Temple and Lehmann bounds for a cored logarithmic potential in the s wave

In the continuum in three dimensions, H = −∇² + V(r) (ħ = 1, mass ½), with V(r) = 10 ln(1 + r²). Bound the lowest level E with ℓ = 0, using N-term polynomials in r times r e^(−2r) or in r² times r e^(−1.25r²) as reduced radial functions. Errors are relative to the kinetic energy.

Bounds are rounded outwards (lower ones down, upper ones up), and Temple's parameter ρ is rounded down. Errors and the gap come from the printed numbers.

Temple's bound, E ≥ ⟨H⟩ − σ²/(ρ − ⟨H⟩) with σ² = ⟨H²⟩ − ⟨H⟩², follows from (H − E)(H − ρ) ≥ 0. It needs a ρ above ⟨H⟩ and no higher than the rest of this sector's spectrum. Interval arithmetic shows V ≥ 23.588 − 0.00333036/sinh²(0.58r) − 23.31440384 sech²(0.58r). That Pöschl–Teller potential, a constant plus α²s(s − 1)/sinh²(αr) − α²b(b + 1) sech²(αr) with α = 0.58, s = 0.99 and b = 7.84, adds −α²(b − s − 2n)² to that constant for n nodes. It therefore has its second level at 23.588 − (0.58·4.85)² ≈ 15.675, so take ρ = 15.6. For reference, node counting gives 8.01405175 < E < 8.01405176, with a kinetic energy near 3.42. The tables give the N-term Ritz upper bound, that state's variance and Temple bound, and Lehmann's lower bound. Brackets give errors from the middle of the node count's interval.

For u = r e^(−2r), Hu/u = 4/r − 4 + 10 ln(1 + r²). ⟨1/r⟩ = 2 and ⟨ln(1 + r²)⟩ ≈ 0.470965, so ⟨H⟩ ≈ 8.70965. The square is 16/r² − 32/r + 16 + 100 ln²(1 + r²) + 80 ln(1 + r²)/r − 80 ln(1 + r²), so ⟨H²⟩ ≈ 128.000 − 64.000 + 16.000 + 37.174 + 42.531 − 37.677 ≈ 122.03 and σ² ≈ 46.17. Temple subtracts 46.17/6.890 ≈ 6.701.
With u normalized and ru added, the matrices of 1, H and H² are S ≈ [[1, 0.75], [0.75, 0.75]], H ≈ [[8.70965, 6.20305], [6.20305, 7.90156]] and G ≈ [[122.028, 35.8087], [35.8087, 103.275]]. From the unrounded entries, Ritz's equation is λ² − 27.3558λ + 161.824 ≈ 0. Lehmann's bound, the best Temple bound in the span, is the root below ρ of det(G − ρH − λ(H − ρS)), here λ² − 118.664λ + 850.495 ≈ 0.
N | Ritz | its σ² | its Temple bound | Lehmann
1 | 8.71 (20%) | 46.2 | 2.00 (176%) | 2.00 (176%)
2 | 8.66 (19%) | 30.64 | 4.24 (110%) | 7.66 (10%)
3 | 8.132 (3.4%) | 2.21 | 7.83 (5.4%) | 7.942 (2.1%)
4 | 8.035 (0.61%) | 3.84 | 7.52 (14%) | 7.943 (2.1%)
6 | 8.0222 (0.24%) | 0.837 | 7.91 (3.0%) | 8.0064 (0.22%)
8 | 8.01434 (0.0084%) | 0.123 | 7.998 (0.47%) | 8.0112 (0.083%)
At N = 8 (1.8 s), the Ritz state's innermost 1% of probability carries 88% of σ², and its outermost 1% carries 2%.

For u = r e^(−1.25r²), Hu/u = 7.5 − 6.25r² + 10 ln(1 + r²). ⟨r²⟩ = 3/5 = 0.6 and ⟨ln(1 + r²)⟩ ≈ 0.430447, so ⟨H⟩ ≈ 8.05447. The square is 56.25 − 93.75r² + 39.0625r⁴ + 100 ln²(1 + r²) + 150 ln(1 + r²) − 125r² ln(1 + r²), so ⟨H²⟩ ≈ 56.25000 − 56.25000 + 23.43750 + 25.92120 + 64.56701 − 48.63165 ≈ 65.29406 and σ² ≈ 0.4196. Temple subtracts 0.4196/7.546 ≈ 0.05561.
Adding r²u gives S ≈ [[1, 0.6], [0.6, 0.6]], H ≈ [[8.05447, 4.64053], [4.64053, 6.63268]] and G ≈ [[65.2941, 34.863], [34.863, 84.9019]]. From the unrounded entries, Ritz's equation is λ² − 24.56968λ + 132.8674 ≈ 0. Lehmann's is λ² − 29.22905λ + 169.8461 ≈ 0.
N | Ritz | its σ² | its Temple bound | Lehmann
1 | 8.0545 (1.2%) | 0.420 | 7.998 (0.47%) | 7.998 (0.47%)
2 | 8.0364 (0.65%) | 0.352 | 7.989 (0.73%) | 8.001 (0.38%)
3 | 8.014435 (0.011%) | 0.008762 | 8.01327 (0.023%) | 8.01341 (0.019%)
4 | 8.014343 (0.0085%) | 0.00868 | 8.01319 (0.025%) | 8.01348 (0.017%)
6 | 8.0140587 (0.00020%) | 0.000319 | 8.014016 (0.0010%) | 8.014021 (0.00090%)
8 | 8.01405205 (8.6×10⁻⁶%) | 0.0000187 | 8.0140495 (0.000066%) | 8.0140498 (0.000057%)
At N = 8 (1.7 s), the Ritz state's innermost 1% of probability carries 9% of σ², and its outermost 1% carries 31%. The node count's ρ = 15.81 would take Lehmann's bound to 8.0140501 (0.000048%).

With ρ = 15.6, the tables give at best 8.0140498 ≤ E ≤ 8.01405205, a gap of 0.000066%.